A spin glass with unequal bonds on the maple-leaf lattice, repeating every 24 sites

The infinite maple-leaf lattice consists of the integer points (x, y) with x + 3y not divisible by 7, with metric R² = x² + xy + y². Spins σ = ±1 have H = −Σ J σσ′, with bonds on the pairs at R² = 1. The couplings have periods (6,−2) and (2,4). A cell's sites are a (4,−1), b (5,−1), c (1,0), d (2,0), e (3,0), f (4,0), g (5,0), h (0,1), i (1,1), j (2,1), k (3,1), l (5,1), m (6,1), n (0,2), o (2,2), p (3,2), q (4,2), r (5,2), s (6,2), t (1,3), u (2,3), v (3,3), w (4,3), x (1,4). Two letters name a bond, which may cross into the next cell. Unless listed, J = 1.

Sample 1: J = −1 on ax, bf, ci, fk, gh, gl, ln, op, qr, rw, st, uv; J = −2 on as, bg, ej, ko, mn, pv, tu, tx, ux; J = 2 on ch, cw, kp, lr, sx; J = −3 on de, dj, in, jk, mr; J = 3 on bh, bx, cv, di, fg, gn, ij, lm, rs, vw.
Sample 2: J = −1 on as, ci, cw, gl, gn, hi, ko, lr; J = −2 on pu, qw; J = 2 on ax, di, dj, dw, hn, lm, mn, ot, pq; J = −3 on ou, sx; J = 3 on ab, cv, ej, ek, fg, jk, mr, mt, rw, uv, ux.
Sample 3: J = −1 on cv, dj, ef, in, jk, lm, lq, lr, mr, mt, pq, rw, tu; J = −2 on ab, bf, pv, qv, sx, ux; J = 2 on bg, dw, fg, hn, kp, ms, ot, pu, uv; J = −3 on ae, af, ax, bh, gn, st; J = 3 on bx, cd, hi, mn, op, qw, tx.
Sample 4: J = −1 on dw; J = −2 on lq, mr; J = 2 on fg, gn, jk, jo, lm, ln, pq, qr, qw, rw, uv, vw; J = −3 on hi, tu; J = 3 on ae, ax, cd, ch, cw, ef, fk, gh, ij, ou.

Bound each sample's ground-state energy per cell, E₀, over all configurations of the infinite lattice.

Per cell, E = −S + 2W, where S is the sum of the strengths |J|, and W is that sum over the broken (positive) terms. A loop with a negative product of J is frustrated: it must break a bond. If such loops are weighted so that those through each term add to at most its strength, their total weight is at most W. Those tried here repeat no letter, and loops must close in the infinite lattice.

Sample 1 has S = 104. Its shortest candidates have 3 terms (abf, abx, cdi, chi, dej, dij, efk, ghn, hin, lmr, lqr, mrs, mst, opu, otu, pqv, tux), and the best weights give W ≥ 14. Breaking ab, ci, dj, ef, hn, lr, ms, ou, pq, tx in every cell would pay for these, but gives aekf no break. Allowing up to 4, 5, 6, 7 terms (34, 60, 93, 157 candidates) gives 14, 14, 15, 16.
The certificate puts weight 2 on lmr; 3/2 on dij, dej, tux; 1 on chi, ghn, mrs; 1/2 on abf, abx, efk, opu, pqv, opvu, pqwv, afedwrs, aedcwrs, aedwqrs, bhcvutx, fglqvpk, kotsxup. So E₀ ≥ −104 + 2·16 = −72.
Setting σ = −1 only on b, e, k, l, m, n, p, q, v, w, x, and reversing all spins with each step of (6,−2) or (2,4), breaks ab, ae, ci, dj, ef, hn, lr, ms, pu, pv, tu, so W = 16 and E₀ = −72. The shortest loops proved 88% of W.

Sample 2 has S = 97. Its shortest candidates have 3 terms (cdi, cdw, cvw, ghn, hin, jko, kop, lmr, lqr, otu, puv, qrw, qvw, stx), and the best weights give W ≥ 10. Breaking cd, gh, hi, ko, lr, pv, qr, st, tu, vw in every cell would pay for these, but gives bgnh no break. Allowing up to 4, 5, 6, 7, 8 terms (31, 53, 85, 142, 289 candidates) gives 11, 12, 27/2, 83/6, 14.
The certificate puts weight 1 on cdi, cvw, ghn, hin, jko, lmr, otu, puv, qrw, stx, pqvu, fglqpk, afedwrms, aejdwrsx. So E₀ ≥ −97 + 2·14 = −69.
Setting σ = +1 only on u, v, w, x, and reversing all spins with each step of (2,4), breaks ci, cw, gl, gn, hi, ko, lr, pv, qv, rw, tu, tx, so W = 14 and E₀ = −69. The shortest loops proved 71% of W.

Sample 3 has S = 101. Its shortest candidates have 3 terms (abf, aef, bfg, bgh, cvw, dej, dij, efk, ejk, ghn, gln, hin, jko, lmn, lmr, mrs, otu, pqv, puv, qrw, qvw), and the best weights give W ≥ 14. Breaking bf, dj, ef, gh, in, jk, ln, mr, ou, pv, qr, vw in every cell would pay for these, but gives lqwr no break. Allowing up to 4, 5, 6, 7, 8 terms (32, 62, 93, 161, 285 candidates) gives 15, 15, 16, 33/2, 17.
The certificate puts weight 2 on bfg; 1 on aef, dij, ejk, ghn, gln, hin, mrs, otu, puv, pqv, qvw, qrw, opuxt, bhcvux, aedwqlms. So E₀ ≥ −101 + 2·17 = −67.
Setting σ = −1 only on b, e, f, g, j, k, l, o, p, t, x breaks bf, cv, de, ef, gh, ij, in, jk, ln, mr, ou, pu, qv, rw, so W = 17 and E₀ = −67. The shortest loops proved 82% of W. A ground state can break terms with spare strength only at zero density, and here these are ab, ae, af, ax, bh, bx, cd, ci, cw, dw, fk, gn, hi, jo, ko, kp, lr, mn, mt, op, st, sx, tx.

Sample 4 has S = 98. Its shortest candidates have 3 terms (cdw, chi, hin, lmr, lqr, mrs, otu, tux), and the best weights give W ≥ 7. Breaking ci, dw, hn, lr, ms, ot, tx in every cell would pay for these, but gives cdih no break. Allowing up to 4, 5, 6, 7 terms (17, 31, 55, 100 candidates) gives 8, 8, 9, 11.
The certificate puts weight 1 on cdw, chi, hin, lmr, mrs, otu, cdih, stux, bhcvutx, fgnlqpk, fglqpok. So E₀ ≥ −98 + 2·11 = −76.
Setting σ = +1 on the whole cell breaks dw, hi, lq, mr, tu, so W = 11 and E₀ = −76. The shortest loops proved 64% of W.

All this took 0.5 s, with the cell's loops already listed.